Raising a lower bound with batches of operators: 5 electrons in 5 orbitals of CuH₄²⁻ with its Cu–H2, Cu–H3, Cu–H4 and Cu–H5 bonds stretched to 3.65 Å

CuH₄²⁻, tetrahedral at the metal, with its Cu–H2, Cu–H3, Cu–H4 and Cu–H5 bonds stretched from 1.51 to 3.65 Å. We keep 5 electrons in 5 localized ROHF/def2-SVP orbitals of the doublet, and freeze the other 30. Filled in the mean field: 1 = s(H2) + s(H3), 2 = s(H2) − s(H4). Half filled: 3 = s(H2) − s(H3) + s(H4) − s(H5). Empty: 4 = outer σ(H3–Cu–H4), 5 = outer sp(Cu) + s(H2) + s(H3) − s(H4). Outer orbitals lie beyond the valence shells.

Let a_p and b_p remove an up and a down electron from orbital p, and E_pq = a_p†a_q + b_p†b_q. Then H = Σ h_pq E_pq + ½ Σ (pq|rs) (E_pq E_rs − δ_qr E_ps) is defined by these rounded integrals, with h_pq = h_qp and (pq|rs) = (qp|rs) = (rs|pq). Any others are set to zero. That can drop small repulsion integrals, apart from their mean field, which we add to h. With that and the rounding, this H is only a model of the active space. Energies are in millihartree.
h11 = −660, h22 = −666, h33 = −612, h44 = −167, h55 = −82, h12 = 24, h13 = 42, h14 = 66, h15 = 58, h23 = 41, h24 = −65, h25 = 71, h34 = 5, h35 = −42, h45 = −2
(11|11) = 292, (11|22) = 130, (11|33) = 190, (11|44) = 197, (11|55) = 198, (22|22) = 305, (22|33) = 193, (22|44) = 210, (22|55) = 233, (33|33) = 196, (33|44) = 178, (33|55) = 192, (44|44) = 234, (44|55) = 219, (55|55) = 236
(12|12) = 37, (13|13) = 97, (14|14) = 29, (15|15) = 30, (23|23) = 102, (24|24) = 34, (25|25) = 42, (34|34) = 25, (35|35) = 31, (45|45) = 104
(11|12) = −12, (11|13) = −86, (11|14) = −46, (11|15) = −44, (11|23) = 41, (11|24) = 7, (11|25) = −2, (11|34) = 28, (11|35) = 18, (11|45) = 78, (22|12) = −8, (22|13) = 44, (22|14) = −10, (22|15) = −3, (22|23) = −82, (22|24) = 49, (22|25) = −57, (22|34) = −34, (22|35) = 21, (22|45) = −95, (33|12) = 2, (33|14) = −23, (33|15) = −22, (33|24) = 21, (33|25) = −26, (33|34) = −3, (33|35) = 9, (33|45) = −4, (44|12) = −35, (44|13) = −40, (44|14) = −35, (44|15) = −18, (44|23) = −52, (44|24) = 41, (44|25) = −28, (44|34) = −5, (44|35) = 39, (44|45) = −20, (55|12) = −9, (55|13) = −8, (55|14) = −32, (55|15) = −25, (55|23) = −30, (55|24) = 39, (55|25) = −43, (55|34) = −10, (55|35) = 24, (55|45) = −26
(12|13) = 41, (12|14) = 8, (12|15) = −2, (12|23) = 44, (12|24) = −12, (12|25) = −3, (12|35) = −21, (12|45) = 7, (13|14) = 26, (13|15) = 17, (13|23) = 3, (13|25) = −19, (13|34) = −25, (13|35) = −24, (13|45) = −57, (14|15) = 24, (14|23) = −2, (14|24) = −11, (14|25) = 2, (14|34) = −14, (14|35) = −18, (14|45) = −20, (15|23) = −18, (15|24) = 2, (15|25) = −2, (15|34) = −18, (15|35) = −3, (15|45) = −29, (23|24) = −33, (23|25) = 19, (23|34) = 23, (23|35) = −29, (23|45) = 75, (24|25) = −30, (24|34) = −17, (24|35) = 24, (24|45) = −32, (25|34) = 24, (25|35) = −9, (25|45) = 38, (34|35) = −2, (34|45) = 41, (35|45) = −10

E₀ is the lowest energy of this finite-basis H for 5 electrons with total spin 1/2. ⟨H⟩ is linear in the moments γ_pq = ⟨E_pq⟩ and Γ(pq|rs) = ⟨E_pq E_rs⟩ − δ_qr γ_ps, the spin-free one- and two-electron reduced density matrices (RDMs). As H is real, we can take the state to be real, with γ_pq = γ_qp and Γ(pq|rs) = Γ(rs|pq) = Γ(qp|sr). Minimizing ⟨H⟩ over all values of the moments that meet a chosen set of necessary conditions is a semidefinite program, and gives a lower bound (the variational 2-RDM method, or bootstrap).

Our operators are the excitations E_pq, the triplet excitations M_pq = √6 b_p†a_q, the singlet pairs S_pq = b_q a_p + b_p a_q, the triplet pairs T_pq = √6 a_q a_p, the hole pairs S† and T†, and c_p = √2 a_p and c†. The square roots only clear fractions. Averaging a state over all directions of its spin leaves γ and Γ unchanged, so we always do so, for trial states too. Then γ and Γ determine the averages of our operators' products, through ⟨a_p†a_q⟩ = γ_pq/2, ⟨a_p†b_r†b_s a_q⟩ = [2Γ(pq|rs) + Γ(ps|rq)]/6 and ⟨a_p†a_r†a_s a_q⟩ = [Γ(pq|rs) − Γ(ps|rq)]/6, and the same with a and b exchanged.

The N-representability conditions that we impose are:
- Sum rules, two for the number of electrons and one for the total spin: Σ γ_pp = 5, Σ_r Γ(pq|rr) = 4γ_pq and Σ Γ(pq|qp) = −4.
- The square O†O has ⟨O†O⟩ ≥ 0 for every real combination O of the operators in a chosen basis, so that their moment matrix ⟨A†B⟩ is positive semidefinite. It has a block for each type of operator, and the constant 1 counts as type E. Complete blocks give the P (S, T), Q (S†, T†) and G (E, M) conditions.

For a cubic operator O, the three-body terms cancel in the anticommutator {O†, O} = O†O + OO†, which we take as its square. So ⟨{O†, O}⟩ ≥ 0 is one more condition on the same moments (Erdahl). Cubic operators in the basis get blocks of their own, with entries ⟨{A†, B}⟩. The blocks Ec and Ma hold the products E_pq c_r (spin 1/2) and M_pq a_r (spin 3/2), and if complete they give the T2 condition. Sc and Ta hold S_pq c_r (spin 1/2) and T_pq a_r (spin 3/2), and give T1. Not all are independent, as S_pq c_r + S_qr c_p + S_rp c_q = 0.

This H is small enough to diagonalize, so we do that first. To make a trial state, we take the main kets of the exact lowest state, and optimize and round their amplitudes. This trial state, which we don't normalize, gives an upper bound. In its kets, pq creates the singlet pair a_p†b_q† + a_q†b_p†, pp creates a_p†b_p†, and a lone p creates a_p†.
ψ = 1000|11 22 3⟩ − 548|11 33 2⟩ − 256|22 33 1⟩ − 80|11 33 4⟩ − 66|11 23 4⟩ + 65|11 33 5⟩ + 53|13 22 4⟩ + 46|22 33 4⟩ + 45|11 23 5⟩ + 36|22 33 5⟩ + 35|11 22 5⟩ − 27|11 55 3⟩ + 26|12 33 5⟩ + 26|14 22 3⟩ − 26|22 44 3⟩ − 24|11 44 3⟩ − 21|12 44 3⟩ − 21|22 55 3⟩ + 20|33 44 2⟩ + 19|11 45 2⟩ + 19|24 33 1⟩ − 18|22 45 3⟩ + 18|33 44 1⟩ − 17|11 24 3⟩ − 15|22 45 1⟩ + 14|11 45 3⟩ + 13|11 25 3⟩ − 13|22 35 1⟩ − 11|11 22 4⟩ + 11|13 22 5⟩ + 10|33 45 2⟩ + 10|33 55 2⟩ + 8|12 33 4⟩ − 8|22 44 1⟩ + 7|13 45 2⟩ − 7|23 45 1⟩ + 7|33 55 1⟩ − 6|33 45 1⟩ − 5|33 44 5⟩ − 4|11 44 5⟩ + 4|11 55 2⟩ − 4|13 44 5⟩ − 4|23 44 5⟩ − 3|12 44 5⟩ − 3|12 55 3⟩ − 3|23 44 1⟩
Its energy is U ≈ −1674.813. The orbitals hold 1.94, 1.76, 1.27, 0.02 and 0.01 electrons. By the gap we mean U minus the lower bound, and by a gain or loss a rise or fall of the lower bound. We also use E₀ to judge our progress and decide when to stop.

We start with every linear and quadratic operator in the basis. The bound is then −1678.23.

For a large molecule, one solve for each operator is too slow, so here we add batches of up to 4. A candidate is an operator or small group that would give its block a negative eigenvalue at the minimizer, and its square is that of the lowest eigenvector. In each round we shortlist up to 80 candidates, by cheap estimates that use ψ. Choices are made before rounding, and ties or very near ties are broken arbitrarily. Gains, losses and computed bounds follow from the rounded gaps, so a very small gain or loss shows as zero. Moments, matrix entries, weights and other diagnostics are each rounded from unrounded values, so they can disagree in the last digits, or show as zero when small. Numbers are computed in floating point unless they are called proved. Proved bounds are rounded outwards, and the windows between them come from the printed numbers. By the minimizer we mean the optimal moments, taken near their analytic centre if they aren't unique.

If a square averages to −v at the minimizer, forcing it up to zero should raise the bound by about kv²/2, where k is its stiffness. A new operator often gains more than that, since it allows other squares too. One extra solve gives the stiffness of every square: 1/k = gᵀ(∇²Φ)⁻¹g, where g is the gradient of that average with respect to the independent moments, and Φ = −μ Σ log det is the interior-point solver's barrier, summed over the blocks and scalar inequalities, at the central path's point with μ = gap/200.

Candidates can overlap, if they push the minimizer the same way. With C_ij = g_iᵀ(∇²Φ)⁻¹g_j, the overlap of two is C_ij/√(C_ii C_jj), and a batch's joint estimate is the maximum of w·v − wᵀCw/2 over weights w ≥ 0. We fill batches in several ways: by violation per operator, by estimate per operator, by whatever adds most to the joint estimate per operator, and by estimate within each of the two most promising blocks, if that gives a full batch that is new. To offset the factors √6, we divide the violations in blocks Ma and Ta by 1.5 before comparing them. We then solve again for each batch and keep the best. The gains of single candidates and pairs are shown only for comparison, and the pairs are mostly those with the lowest and highest overlaps.

The dual solution is a certificate: it writes ⟨H⟩ as the bound plus nonnegative terms, such as weighted squares. A term's slack is its value in ψ, so the slacks add up to the gap and show where the bound, or ψ, falls short. In a tight certificate, an operator's square can therefore have a large weight only if the operator nearly annihilates ψ. A certificate's split into squares isn't unique, so squares that we quote in different places can come from different splits.

Round 1. The gap is 3.42.
Terms with most slack, taking at most one from each block: the square of T25 + 0.83 T15 + 0.81 T35 + 0.22 T34 + … with weight 12 has 0.6; the square of S35 + 0.67 S25 + 0.63 S15 − 0.61 S55 + … with weight 20 has 0.6; the square of S13† + 0.95 S22† + 0.94 S12† + 0.88 S23† + … with weight 20 has 0.5.
The candidates in any of the batches:
add | lowest eigenvector of the enlarged matrix | eigenvalue −v | eigenvector's square in ψ | k | kv²/2 | gain
M44a5, M51a4, M52a4, M53a5 | 0.9 M53a5 + 0.3 M52a4 + 0.3 M44a5 − 0.2 M51a4 | −0.013 | 0.016 | 2000 | 0.17 | 0.22
S12c5, S13c5, S22c5, S33c5 | 0.6 S12c5 − 0.5 S13c5 + 0.5 S22c5 − 0.4 S33c5 | −0.014 | 0.010 | 1400 | 0.14 | 0.08
Some pairs of them:
one | other | overlap | gain from both
M44a5, M51a4, M52a4, M53a5 | S12c5, S13c5, S22c5, S33c5 | 0.23 | 0.28
The batches:
filled by | candidates | sum of estimates | joint estimate | gain
most violated | S12c5, S13c5, S22c5, S33c5 | 0.14 | 0.13 | 0.08
highest estimates | M44a5, M51a4, M52a4, M53a5 | 0.17 | 0.17 | 0.22
best joint estimate | M44a5, M51a4, M52a4, M53a5 | 0.17 | 0.17 | 0.22
We keep M44a5, M51a4, M52a4 and M53a5. Since M51a4 takes an electron from the nearly empty outer σ(H3–Cu–H4), and its adjoint takes an electron from the nearly empty orbital 5, both nearly annihilate ψ, and its square averages to only 0.048 there. The new certificate has M51a4 in the square of M53a5 + 0.5 M52a4 − 0.37 M51a4 + 0.32 M44a5, with weight 24, and its cross terms with M51a4 supply −17 of the coefficient −114 of Γ(13|45) in ⟨H⟩.

Round 2. The gap is 3.20.
Slack in each block or other part of the certificate, leaving out any that rounds to zero: E 0.37, M 0.25, S 0.79, S† 0.78, T 0.46, Ma 0.55.
The candidates in any of the batches:
add | eigenvector | −v | in ψ | k | kv²/2 | gain
M33a5, M51a5, M52a5 | 0.5 M53a5 − 0.5 M51a5 − 0.5 M51a4 − 0.3 M52a5 + … | −0.0093 | 0.0068 | 7000 | 0.30 | 0.45
M43a4 | 0.7 M53a5 + 0.4 M52a4 − 0.3 M51a4 − 0.3 M43a4 + … | −0.0029 | 0.015 | 12000 | 0.05 | 0.09
M52a3 | 0.9 M53a5 + 0.4 M52a4 − 0.3 M51a4 − 0.03 M52a3 + … | −0.0033 | 0.013 | 18000 | 0.10 | 0.11
S11c4, S11c5, S12c5, S23c5 | 0.6 S11c5 + 0.5 S11c4 + 0.5 S12c5 − 0.3 S23c5 | −0.013 | 0.0091 | 710 | 0.06 | 0.05
T12a4, T13a5, T14a5, T23a4 | 0.7 T12a4 + 0.6 T13a5 + 0.4 T23a4 + 0.1 T14a5 | −0.010 | 0.0031 | 2800 | 0.14 | 0.20
Some pairs of them:
one | other | overlap | gain from both
M33a5, M51a5, M52a5 | M52a3 | 0.21 | 0.50
M33a5, M51a5, M52a5 | S11c4, S11c5, S12c5, S23c5 | 0.09 | 0.47
M43a4 | T12a4, T13a5, T14a5, T23a4 | 0.26 | 0.24
S11c4, S11c5, S12c5, S23c5 | T12a4, T13a5, T14a5, T23a4 | −0.19 | 0.33
The batches:
filled by | candidates | sum of estimates | joint estimate | gain
most violated | S11c4, S11c5, S12c5, S23c5 | 0.06 | 0.06 | 0.05
highest estimates | M33a5, M51a5, M52a5; M52a3 | 0.40 | 0.34 | 0.50
best joint estimate | M33a5, M51a5, M52a5; M43a4 | 0.35 | 0.38 | 0.65
block Ta only | T12a4, T13a5, T14a5, T23a4 | 0.14 | 0.14 | 0.20
We keep M33a5, M43a4, M51a5 and M52a5. The new certificate has M33a5 in the square of M53a5 − 0.85 M51a4 + 0.82 M52a4 − 0.08 M33a5 + …, with weight 26, and its cross terms with M33a5 supply −13 of the coefficient −84 of γ35 in ⟨H⟩.

Round 3. The gap is 2.545.
Terms with most slack: the square of M53a5 − 0.85 M51a4 + 0.82 M52a4 − 0.71 M51a5 + … with weight 26 has 0.7; the square of S55 − 0.39 S35 − 0.2 S24 + 0.18 S44 + … with weight 42 has 0.28; the square of S23† + 0.53 S12† − 0.31 S22† + 0.29 S13† + … with weight 96 has 0.24.
The candidates in any of the batches:
add | eigenvector | −v | in ψ | k | kv²/2 | gain
M13a4 | 0.5 M53a5 − 0.5 M51a4 + 0.5 M52a4 + 0.024 M13a4 + … | −0.0011 | 0.0065 | 76000 | 0.046 | 0.075
M22a5 | 0.5 M53a5 + 0.4 M52a4 − 0.4 M52a5 − 0.05 M22a5 + … | −0.0016 | 0.0050 | 35000 | 0.045 | 0.090
M23a4 | 0.5 M53a5 − 0.5 M51a4 + 0.5 M52a4 − 0.03 M23a4 + … | −0.0017 | 0.0055 | 52000 | 0.075 | 0.109
M42a4 | 0.5 M52a4 + 0.5 M53a5 − 0.3 M51a4 + 0.3 M42a4 + … | −0.0026 | 0.0069 | 16000 | 0.054 | 0.134
M42a4, M42a5 | 0.5 M53a5 + 0.4 M52a4 − 0.4 M42a5 − 0.4 M43a4 + … | −0.0066 | 0.0053 | 4100 | 0.089 | 0.250
M42a5 | 0.6 M53a5 − 0.4 M42a5 − 0.4 M52a5 + 0.4 M52a4 + … | −0.0040 | 0.0062 | 5200 | 0.042 | 0.104
S11c4, S11c5, S12c5 | 0.7 S11c5 + 0.6 S11c4 + 0.5 S12c5 | −0.0086 | 0.014 | 460 | 0.017 | 0.011
Some pairs of them:
one | other | overlap | gain from both
M13a4 | M42a4 | −0.10 | 0.255
M22a5 | M42a5 | 0.20 | 0.141
M23a4 | M42a5 | −0.01 | 0.196
M42a4 | M42a5 | 0.30 | 0.250
The batches:
filled by | candidates | sum of estimates | joint estimate | gain
most violated | S11c4, S11c5, S12c5; M42a5 | 0.059 | 0.050 | 0.109
highest estimates | M23a4; M42a4; M13a4; M22a5 | 0.220 | 0.19 | 0.411
best joint estimate | M23a4; M22a5; M42a4, M42a5 | 0.209 | 0.18 | 0.321
We keep M13a4, M22a5, M23a4 and M42a4.

Round 4. The gap is 2.134.
The candidates in any of the batches:
add | eigenvector | −v | in ψ | k | kv²/2 | gain
M13a5, M43a5, M53a4 | 0.6 M43a5 + 0.5 M53a5 + 0.4 M53a4 − 0.3 M51a4 + … | −0.0063 | 0.0073 | 2800 | 0.056 | 0.108
M23a5 | 0.6 M53a5 + 0.5 M52a4 − 0.4 M51a4 + 0.03 M23a5 + … | −0.00075 | 0.0028 | 67000 | 0.019 | 0.044
S11c4, S11c5, S12c5, S23c5 | 0.6 S11c5 + 0.5 S12c5 + 0.5 S11c4 − 0.3 S23c5 | −0.011 | 0.0090 | 410 | 0.025 | 0.017
T12a4, T13a4, T13a5, T23a5 | 0.7 T13a5 + 0.5 T13a4 + 0.4 T23a5 + 0.2 T12a4 | −0.0095 | 0.0015 | 2200 | 0.10 | 0.116
Some pairs of them:
one | other | overlap | gain from both
M13a5, M43a5, M53a4 | M23a5 | 0.06 | 0.137
M13a5, M43a5, M53a4 | S11c4, S11c5, S12c5, S23c5 | 0.22 | 0.117
M13a5, M43a5, M53a4 | T12a4, T13a4, T13a5, T23a5 | 0.37 | 0.199
S11c4, S11c5, S12c5, S23c5 | T12a4, T13a4, T13a5, T23a5 | −0.14 | 0.180
The batches:
filled by | candidates | sum of estimates | joint estimate | gain
most violated | S11c4, S11c5, S12c5, S23c5 | 0.025 | 0.024 | 0.017
highest estimates | T12a4, T13a4, T13a5, T23a5 | 0.10 | 0.10 | 0.116
best joint estimate | T12a4, T13a4, T13a5, T23a5 | 0.10 | 0.10 | 0.116
block Ma only | M23a5; M13a5, M43a5, M53a4 | 0.075 | 0.070 | 0.137
We keep M13a5, M23a5, M43a5 and M53a4.

Round 5. The gap is 1.997.
The candidates in any of the batches:
add | eigenvector | −v | in ψ | k | kv²/2 | gain
M24a5 | 0.5 M52a5 + 0.5 M53a4 + 0.4 M43a4 + 0.022 M24a5 + … | −0.0016 | 0.0076 | 11000 | 0.014 | 0.025
M31a4 | 0.6 M53a4 + 0.5 M43a5 + 0.5 M52a5 + 0.1 M31a4 + … | −0.0016 | 0.0067 | 10000 | 0.013 | 0.020
M33a4 | 0.6 M53a4 + 0.5 M43a5 + 0.5 M52a5 − 0.03 M33a4 + … | −0.0013 | 0.0060 | 20000 | 0.017 | 0.022
M42a5 | 0.6 M43a4 + 0.5 M42a5 − 0.3 M42a4 + 0.3 M52a5 + … | −0.0042 | 0.0080 | 2700 | 0.024 | 0.040
T13a4, T13a5, T23a4, T23a5 | 0.6 T23a5 − 0.5 T23a4 + 0.5 T13a4 + 0.5 T13a5 | −0.0086 | 0.0013 | 3800 | 0.14 | 0.133
T23a4, T23a5 | 0.7 T23a4 − 0.7 T23a5 | −0.0055 | 0.0034 | 1100 | 0.017 | 0.015
Some pairs of them:
one | other | overlap | gain from both
M24a5 | M42a5 | 0.52 | 0.049
M24a5 | T23a4, T23a5 | 0.05 | 0.039
M31a4 | M33a4 | 0.68 | 0.028
The batches:
filled by | candidates | sum of estimates | joint estimate | gain
most violated | M42a5; T23a4, T23a5; M24a5 | 0.055 | 0.036 | 0.055
highest estimates | T13a4, T13a5, T23a4, T23a5 | 0.14 | 0.14 | 0.133
best joint estimate | T13a4, T13a5, T23a4, T23a5 | 0.14 | 0.14 | 0.133
block Ma only | M42a5; M33a4; M24a5; M31a4 | 0.068 | 0.039 | 0.065
We keep T13a4, T13a5, T23a4 and T23a5. Since T13a4 takes an electron from the nearly empty outer σ(H3–Cu–H4), and its adjoint puts an electron into the nearly full s(H2) + s(H3), both nearly annihilate ψ, and its square averages to only 0.025 there. The new certificate has T13a4 in the square of T23a5 + 0.85 T13a5 + 0.81 T13a4 − 0.68 T23a4, with weight 9.4, and its cross terms with T13a4 supply 31 of the coefficient 48 of γ12 in ⟨H⟩.

Round 6. The gap is 1.864.
The candidates in any of the batches:
add | eigenvector | −v | in ψ | k | kv²/2 | gain
M24a5 | 0.5 M52a5 + 0.4 M53a4 + 0.4 M43a4 + 0.02 M24a5 + … | −0.0014 | 0.0062 | 13000 | 0.013 | 0.022
M33a4 | 0.5 M53a4 + 0.5 M52a5 − 0.4 M52a4 − 0.03 M33a4 + … | −0.0013 | 0.0055 | 18000 | 0.015 | 0.014
M42a3 | 0.6 M53a5 + 0.4 M52a4 + 0.4 M43a5 − 0.023 M42a3 + … | −0.00076 | 0.0040 | 47000 | 0.014 | 0.039
M42a5 | 0.5 M43a4 + 0.5 M42a5 + 0.4 M52a5 − 0.3 M42a4 + … | −0.0027 | 0.0064 | 4000 | 0.015 | 0.024
M52a3 | 0.7 M53a5 + 0.4 M52a4 − 0.4 M51a4 − 0.019 M52a3 + … | −0.00063 | 0.0028 | 74000 | 0.015 | 0.035
S15c2, S25c1 | 0.7 S25c1 − 0.7 S15c2 | −0.0054 | 0.0094 | 640 | 0.009 | 0.005
T12a4 | 0.8 T12a4 + 0.5 T23a5 + 0.4 T13a5 − 0.06 T13a4 + … | −0.0069 | 0.0022 | 4400 | 0.10 | 0.112
T12a5 | 0.7 T12a5 + 0.5 T13a4 − 0.4 T23a5 + 0.3 T13a5 + … | −0.0071 | 0.00092 | 2700 | 0.068 | 0.101
T24a5 | 0.6 T13a5 + 0.5 T13a4 + 0.5 T23a5 + 0.04 T24a5 + … | −0.00070 | 0.0014 | 20000 | 0.005 | 0.011
T34a5 | 0.6 T23a5 + 0.5 T13a5 + 0.5 T13a4 − 0.011 T34a5 + … | −0.00022 | 0.0014 | 57000 | 0.001 | 0.005
Some pairs of them:
one | other | overlap | gain from both
M24a5 | M42a5 | 0.49 | 0.034
M24a5 | T12a4 | −0.15 | 0.147
T24a5 | T34a5 | 0.65 | 0.011
The batches:
filled by | candidates | sum of estimates | joint estimate | gain
most violated | T12a5; T12a4; S15c2, S25c1 | 0.177 | 0.16 | 0.297
highest estimates | T12a4; T12a5; M33a4; M52a3 | 0.198 | 0.19 | 0.312
best joint estimate | T12a4; T12a5; M24a5; M52a3 | 0.196 | 0.20 | 0.325
block Ta only | T12a4; T12a5; T24a5; T34a5 | 0.174 | 0.17 | 0.354
block Ma only | M33a4; M52a3; M42a5; M42a3 | 0.059 | 0.040 | 0.085
We keep T12a4, T12a5, T24a5 and T34a5.

Round 7. The gap is 1.510.
Slack by part: E 0.14, M 0.21, S 0.27, S† 0.44, T 0.03, Ma 0.19, Ta 0.23.
Terms with most slack: the square of T12a4 + 0.97 T23a4 − 0.74 T13a4 − 0.25 T23a5 + … with weight 17 has 0.19; the square of S23† − 0.62 S22† + 0.4 S12† − 0.26 S33† + … with weight 81 has 0.19.
The candidates in any of the batches:
add | eigenvector | −v | in ψ | k | kv²/2 | gain
M34a5 | 0.5 M42a4 − 0.4 M43a4 + 0.4 M52a4 + 0.02 M34a5 + … | −0.0012 | 0.0084 | 17000 | 0.012 | 0.015
M41a4, M41a5 | 0.6 M43a4 − 0.4 M41a4 − 0.4 M41a5 − 0.4 M42a4 + … | −0.0041 | 0.0048 | 5300 | 0.045 | 0.048
M41a4, M41a5, M42a5 | 0.6 M43a4 − 0.4 M42a4 − 0.3 M41a4 + 0.3 M42a5 + … | −0.0059 | 0.0033 | 4300 | 0.075 | 0.085
M42a5 | 0.6 M43a4 − 0.5 M42a4 + 0.4 M42a5 − 0.3 M44a5 + … | −0.0029 | 0.0071 | 3800 | 0.016 | 0.024
T14a5 | 0.6 T23a4 + 0.6 T12a4 + 0.4 T14a5 − 0.3 T13a4 + … | −0.0049 | 0.00024 | 2800 | 0.034 | 0.106
Some pairs of them:
one | other | overlap | gain from both
M34a5 | M41a4, M41a5 | 0.45 | 0.056
M34a5 | M41a4, M41a5, M42a5 | 0.39 | 0.091
M34a5 | T14a5 | 0.00 | 0.120
M41a4, M41a5, M42a5 | T14a5 | −0.05 | 0.195
The batches:
filled by | candidates | sum of estimates | joint estimate | gain
most violated | T14a5; M42a5; M41a4, M41a5 | 0.095 | 0.087 | 0.195
highest estimates | T14a5; M41a4, M41a5, M42a5 | 0.109 | 0.11 | 0.195
best joint estimate | T14a5; M41a4, M41a5, M42a5 | 0.109 | 0.11 | 0.195
block Ma only | M41a4, M41a5, M42a5; M34a5 | 0.087 | 0.074 | 0.091
We keep M41a4, M41a5, M42a5 and T14a5.

With 28 operators added, the bound is −1676.128 and the gap is 1.315. We stop here, because none of the batches that we try next would close even a twentieth of the gap.

To judge what completing one block would gain, we can add up kv²/2 over the negative eigenvectors that it would have at the last minimizer:
block | lowest eigenvalue | Σ kv²/2 | gain
Ec | −0.010 | 0.25 | 0.406
Ma | −0.0037 | 0.067 | 0.196
Sc | −0.012 | 0.49 | 0.717
Ta | −0.00034 | 0.003 | 0.008
Completing every cubic block would leave a gap of 0.449.

The sum-of-squares certificate for the conditions that we chose, rounded to rational numbers and verified in exact arithmetic, proves E₀ ≥ −1676.128. These are some of its main squares:
weight | operator | slack
145 | S45 + 0.55 S34 − 0.4 S24 + 0.4 S25 + … | 0.03
37 | M53a5 − 0.68 M51a4 + 0.62 M52a4 − 0.54 M51a5 + … | 0.11
34 | T13a4 + 0.69 T12a5 + 0.64 T13a5 − 0.23 T12a4 + … | 0.04
31 | T23a4 − 0.71 T23a5 + 0.63 T12a5 + 0.37 T12a4 + … | 0.05
18 | T12a4 + 0.84 T13a5 + 0.79 T23a5 + 0.15 T14a5 + … | 0.03
7.4 | M43a4 − 0.75 M41a5 − 0.67 M41a4 − 0.64 M42a4 + … | 0.06

With the trial state, we have proved −1676.128 ≤ E₀ ≤ −1674.812, a window of 1.316. Our earlier diagonalization gave E₀ ≈ −1674.882, so the lower bound is off by 1.246 and the upper by 0.070.